Single positivity conditions for spinless fermions on a graph of six sites and six bonds

The c are fermion operators, and n = c†c. There are N particles. Enclose the lowest eigenvalue E₀ of
  (a) H = 8n₁n₂ + 8n₂n₃ + 8n₃n₄ + 8n₃n₅ + 8n₃n₆ + 8n₅n₆ − (c†₁c₂ + c†₂c₃ + c†₃c₄ + c†₃c₅ + c†₃c₆ + c†₅c₆ + h.c.); N = 2
  (b) H = 4n₁n₂ + 4n₂n₃ + 4n₃n₄ + 4n₃n₅ + 4n₃n₆ + 4n₅n₆ − (c†₁c₂ + c†₂c₃ + c†₃c₄ + c†₃c₅ + c†₃c₆ + c†₅c₆ + h.c.); N = 2

Bounds are rounded outwards (lower ones down, upper ones up). Percentages come from the rounded numbers as printed.

(a) H is unchanged by complex conjugation and the site permutation (5 6). Average the ground state over the group that these generate, and write ≃ between operators that then have equal means. Then H ≃ −2c†₁c₂ − 2c†₂c₃ − 2c†₃c₄ − 4c†₃c₅ − 2c†₅c₆ + 8n₁n₂ + 8n₂n₃ + 8n₃n₄ + 16n₃n₅ + 8n₅n₆. The aim is to write this as a constant plus positive multiples of operators P with ⟨P⟩ ≥ 0. Below, |A|² is A†A. The standard conditions D, Q and G are A†A for A made of cc, c†c† and c†c, while T1 and T2 are A†A + AA† for ccc and c†cc.

With inequalities on single sites and bonds, the operators are
  P₁ = 2 − Σn ≃ 2 − n₁ − n₂ − n₃ − n₄ − 2n₅ (mean 0)
  P₂ = n₁n₂ (D)
  P₃ = |2n₁(1 − n₂) − c†₁c₂|² = 4n₁ + n₂ − 5n₁n₂ − (2c†₁c₂ + h.c.) ≃ 4n₁ + n₂ − 4c†₁c₂ − 5n₁n₂
  P₄ = n₂n₃ (D)
  P₅ = |n₂(1 − n₃) − c†₂c₃|² = n₂ + n₃ − 2n₂n₃ − (c†₂c₃ + h.c.) ≃ n₂ + n₃ − 2c†₂c₃ − 2n₂n₃
  P₆ = |2n₂(1 − n₃) − c†₂c₃|² = 4n₂ + n₃ − 5n₂n₃ − (2c†₂c₃ + h.c.) ≃ 4n₂ + n₃ − 4c†₂c₃ − 5n₂n₃
  P₇ = n₃n₄ (D)
  P₈ = |n₃(1 − n₄) − 2c†₃c₄|² = n₃ + 4n₄ − 5n₃n₄ − (2c†₃c₄ + h.c.) ≃ n₃ + 4n₄ − 4c†₃c₄ − 5n₃n₄
  P₉ = n₃n₅ (D)
  P₁₀ = (1 − n₃)(1 − n₅) = 1 − n₃ − n₅ + n₃n₅ (Q)
  P₁₁ = |n₃(1 − n₅) − c†₃c₅|² = n₃ + n₅ − 2n₃n₅ − (c†₃c₅ + h.c.) ≃ n₃ + n₅ − 2c†₃c₅ − 2n₃n₅
  P₁₂ = |n₃(1 − n₅) − 2c†₃c₅|² = n₃ + 4n₅ − 5n₃n₅ − (2c†₃c₅ + h.c.) ≃ n₃ + 4n₅ − 4c†₃c₅ − 5n₃n₅
  P₁₃ = n₅n₆ (D)
  P₁₄ = |n₅(1 − n₆) − c†₅c₆|² = n₅ + n₆ − 2n₅n₆ − (c†₅c₆ + h.c.) ≃ 2n₅ − 2c†₅c₆ − 2n₅n₆
Then 12H ≃ 24P₁ + 126P₂ + 6P₃ + 123P₄ + 6P₅ + 3P₆ + 126P₇ + 6P₈ + 235P₉ + 10P₁₀ + 14P₁₁ + 5P₁₂ + 120P₁₃ + 12P₁₄ − 58, so E₀ ≥ −29/6 ≥ −4.8334.

Allowing triangles too, the new operators are
  P₁₅ = |n₁(1 − n₂) − c†₁c₂|² = n₁ + n₂ − 2n₁n₂ − (c†₁c₂ + h.c.) ≃ n₁ + n₂ − 2c†₁c₂ − 2n₁n₂
  P₁₆ = (1 − n₂)(1 − n₃) = 1 − n₂ − n₃ + n₂n₃ (Q)
  P₁₇ = |n₃(1 − n₄) − c†₃c₄|² = n₃ + n₄ − 2n₃n₄ − (c†₃c₄ + h.c.) ≃ n₃ + n₄ − 2c†₃c₄ − 2n₃n₄
  P₁₈ = |2c₃ − c₅ − 2c₆|² = 4n₃ + n₅ + 4n₆ − (2c†₃c₅ + 4c†₃c₆ − 2c†₅c₆ + h.c.) ≃ 4n₃ + 5n₅ − 12c†₃c₅ + 4c†₅c₆
  P₁₉ = n₃n₅n₆ + (1 − n₃)(1 − n₅)(1 − n₆) = 1 − n₃ − n₅ − n₆ + n₃n₅ + n₃n₆ + n₅n₆ ≃ 1 − n₃ − 2n₅ + 2n₃n₅ + n₅n₆ (T1)
Then 12H ≃ 14P₁ + 121P₂ + P₃ + 111P₄ + 12P₅ + 121P₇ + P₈ + 160P₉ + 120P₁₃ + 20P₁₄ + 10P₁₅ + 9P₁₆ + 10P₁₇ + 4P₁₈ + 16P₁₉ − 53, so E₀ ≥ −53/12 ≥ −4.4167.

For an upper bound, take the state (unnormalized; a ket lists its sites' occupations, and its own creation operators stand in the order of those sites):
  |110000⟩ + 7|101000⟩ + 3|100100⟩ + 7|100010⟩ + 7|100001⟩ + 2|011000⟩ + 2|010100⟩ + 5|010010⟩ + 5|010001⟩ + |001010⟩ + |001001⟩ on sites 1, 2, 3, 4, 5 and 6, with ⟨c†₁c₂⟩ = 90/217, ⟨c†₂c₃⟩ = 17/217, ⟨c†₃c₄⟩ = 25/217, ⟨c†₃c₅⟩ = ⟨c†₃c₆⟩ = 59/217, ⟨c†₅c₆⟩ = 75/217, ⟨n₁n₂⟩ = ⟨n₃n₅⟩ = ⟨n₃n₆⟩ = 1/217, ⟨n₂n₃⟩ = 4/217, ⟨n₃n₄⟩ = ⟨n₅n₆⟩ = 0
This gives −2·(90/217) − 2·(17/217) − 2·(25/217) − 4·(59/217) − 2·(75/217) = −650/217 from the hopping and 24·(1/217) + 8·(4/217) = 8/31 from the interaction. So ⟨H⟩ = −594/217 ≤ −2.7373.

Hence −4.4167 ≤ E₀ ≤ −2.7373, a gap of 56% of the energy that the trial state gains by hopping (2.995). Numerically (uncertified) E₀ ≈ −2.7724, so the lower bound has 98% of the slack.

(b) Average as before. Then H ≃ −2c†₁c₂ − 2c†₂c₃ − 2c†₃c₄ − 4c†₃c₅ − 2c†₅c₆ + 4n₁n₂ + 4n₂n₃ + 4n₃n₄ + 8n₃n₅ + 4n₅n₆.

With inequalities on single sites and bonds, the operators are
  P₁ = 2 − Σn ≃ 2 − n₁ − n₂ − n₃ − n₄ − 2n₅ (mean 0)
  P₂ = n₁n₂ (D)
  P₃ = |2n₁(1 − n₂) − c†₁c₂|² = 4n₁ + n₂ − 5n₁n₂ − (2c†₁c₂ + h.c.) ≃ 4n₁ + n₂ − 4c†₁c₂ − 5n₁n₂
  P₄ = n₂n₃ (D)
  P₅ = |n₂(1 − n₃) − c†₂c₃|² = n₂ + n₃ − 2n₂n₃ − (c†₂c₃ + h.c.) ≃ n₂ + n₃ − 2c†₂c₃ − 2n₂n₃
  P₆ = |2n₂(1 − n₃) − c†₂c₃|² = 4n₂ + n₃ − 5n₂n₃ − (2c†₂c₃ + h.c.) ≃ 4n₂ + n₃ − 4c†₂c₃ − 5n₂n₃
  P₇ = n₃n₄ (D)
  P₈ = |n₃(1 − n₄) − 2c†₃c₄|² = n₃ + 4n₄ − 5n₃n₄ − (2c†₃c₄ + h.c.) ≃ n₃ + 4n₄ − 4c†₃c₄ − 5n₃n₄
  P₉ = n₃n₅ (D)
  P₁₀ = (1 − n₃)(1 − n₅) = 1 − n₃ − n₅ + n₃n₅ (Q)
  P₁₁ = |n₃(1 − n₅) − c†₃c₅|² = n₃ + n₅ − 2n₃n₅ − (c†₃c₅ + h.c.) ≃ n₃ + n₅ − 2c†₃c₅ − 2n₃n₅
  P₁₂ = |n₃(1 − n₅) − 2c†₃c₅|² = n₃ + 4n₅ − 5n₃n₅ − (2c†₃c₅ + h.c.) ≃ n₃ + 4n₅ − 4c†₃c₅ − 5n₃n₅
  P₁₃ = n₅n₆ (D)
  P₁₄ = |n₅(1 − n₆) − c†₅c₆|² = n₅ + n₆ − 2n₅n₆ − (c†₅c₆ + h.c.) ≃ 2n₅ − 2c†₅c₆ − 2n₅n₆
Then 12H ≃ 24P₁ + 78P₂ + 6P₃ + 75P₄ + 6P₅ + 3P₆ + 78P₇ + 6P₈ + 139P₉ + 10P₁₀ + 14P₁₁ + 5P₁₂ + 72P₁₃ + 12P₁₄ − 58, so E₀ ≥ −29/6 ≥ −4.8334.

Allowing triangles too, the new operators are
  P₁₅ = |n₁(1 − n₂) − c†₁c₂|² = n₁ + n₂ − 2n₁n₂ − (c†₁c₂ + h.c.) ≃ n₁ + n₂ − 2c†₁c₂ − 2n₁n₂
  P₁₆ = (1 − n₂)(1 − n₃) = 1 − n₂ − n₃ + n₂n₃ (Q)
  P₁₇ = |n₃(1 − n₄) − c†₃c₄|² = n₃ + n₄ − 2n₃n₄ − (c†₃c₄ + h.c.) ≃ n₃ + n₄ − 2c†₃c₄ − 2n₃n₄
  P₁₈ = |2c₃ − c₅ − 2c₆|² = 4n₃ + n₅ + 4n₆ − (2c†₃c₅ + 4c†₃c₆ − 2c†₅c₆ + h.c.) ≃ 4n₃ + 5n₅ − 12c†₃c₅ + 4c†₅c₆
  P₁₉ = n₃n₅n₆ + (1 − n₃)(1 − n₅)(1 − n₆) = 1 − n₃ − n₅ − n₆ + n₃n₅ + n₃n₆ + n₅n₆ ≃ 1 − n₃ − 2n₅ + 2n₃n₅ + n₅n₆ (T1)
Then 12H ≃ 14P₁ + 73P₂ + P₃ + 63P₄ + 12P₅ + 73P₇ + P₈ + 64P₉ + 72P₁₃ + 20P₁₄ + 10P₁₅ + 9P₁₆ + 10P₁₇ + 4P₁₈ + 16P₁₉ − 53, so E₀ ≥ −53/12 ≥ −4.4167.

For an upper bound, take the state:
  |110000⟩ + 7|101000⟩ + 3|100100⟩ + 7|100010⟩ + 7|100001⟩ + 3|011000⟩ + 2|010100⟩ + 6|010010⟩ + 6|010001⟩ + |001010⟩ + |001001⟩ on sites 1, 2, 3, 4, 5 and 6, with ⟨c†₁c₂⟩ = 111/244, ⟨c†₂c₃⟩ = 19/244, ⟨c†₃c₄⟩ = 27/244, ⟨c†₃c₅⟩ = ⟨c†₃c₆⟩ = 67/244, ⟨c†₅c₆⟩ = 43/122, ⟨n₁n₂⟩ = ⟨n₃n₅⟩ = ⟨n₃n₆⟩ = 1/244, ⟨n₂n₃⟩ = 9/244, ⟨n₃n₄⟩ = ⟨n₅n₆⟩ = 0
This gives −2·(111/244) − 2·(19/244) − 2·(27/244) − 4·(67/244) − 2·(43/122) = −377/122 from the hopping and 12·(1/244) + 4·(9/244) = 12/61 from the interaction. So ⟨H⟩ = −353/122 ≤ −2.8934.

Hence −4.4167 ≤ E₀ ≤ −2.8934, a gap of 49% of the energy that the trial state gains by hopping (3.090). Numerically E₀ ≈ −2.9013, so the lower bound has over 99% of the slack.